Temple and Schur bounds for Ni₃ as a triangle

All 3 sites are Ni²⁺ (s = 1). H = Σ J Sᵢ·Sⱼ over 3 bonds (model values, cm⁻¹):
J = 25 on 2–3
J = 20 on 1–2
J = 18 on 1–3
Bound E(S), the lowest energy of total spin S, and find the ground state's spin.

Bounds are rounded outwards (lower ones down, upper ones up), and the squared elements w and the terms of Schur's sum are rounded up. Errors and differences come from the printed numbers.

With S(…) summing spins, H is H₀ = 25 S₂·S₃ + 18 S₁·S(2,3) plus V = 2 S₁·S₂. If S(2,3) has spin a, H₀ has Kambe's levels ε = 3.5 a(a+1) + 9 S(S+1) − 68. Also 2 S₁·S₂ ≥ −2×1×(1 + 1) = −4.

By Weyl, a sector's nth level is at least its nth ε − 4; ρ is this bound for n = 2. Its first Kambe state has ⟨H⟩ = η ≥ E, where each bond of V adds J × projection factors × the dot product of the groups it joins. V's squared elements w to other states follow from 6j symbols, and only nonzero ones are listed. Temple gives E ≥ η − Σw/(ρ − η) if η < ρ. The Schur complement gives E ≥ L if L < ρ and Σ w/(ε − 4 − L) ≤ η − L.

S = 1, 3 multiplets: a = 0 at ε = −50, 1 at −43, 2 at −29.
  η = −50 + 0 = −50, and ρ = −47.
  To a = 1 at −43: w = 2²×4/3 < 5.334
  Temple: E ≥ −50 − 5.334/3 ≥ −51.778.
  Schur: L = −51.254 works, as 5.334/4.254 ≤ 1.2539 ≤ 1.254.

S = 0, 1 multiplet: a = 1 at ε = −61.
  η = −61 + 2×(1/2)×(−2) = −63, which is E.

Diagonalization certifies −50.79525 ≤ E(1) ≤ −50.79524. Errors from that upper end, relative to η − E ≈ −50 + 50.79524 = 0.79524, with Schur and Ritz keeping the lowest Kambe states exactly:
  Weyl: ≥ −54 (403%)
  Temple: ≥ −51.778 (124%)
  1 state: ≥ −51.254 (58%), ≤ −50 (100%)
  2 states: ≥ −50.79577 (0.067%), ≤ −50.7859 (1.2%)

For other spins Weyl gives E(2) ≥ −11 from a = 1, E(3) ≥ 57 from a = 2. So S = 0 is lowest, by between −50.79525 + 63 = 12.20475 and −50.79524 + 63 = 12.20476 cm⁻¹.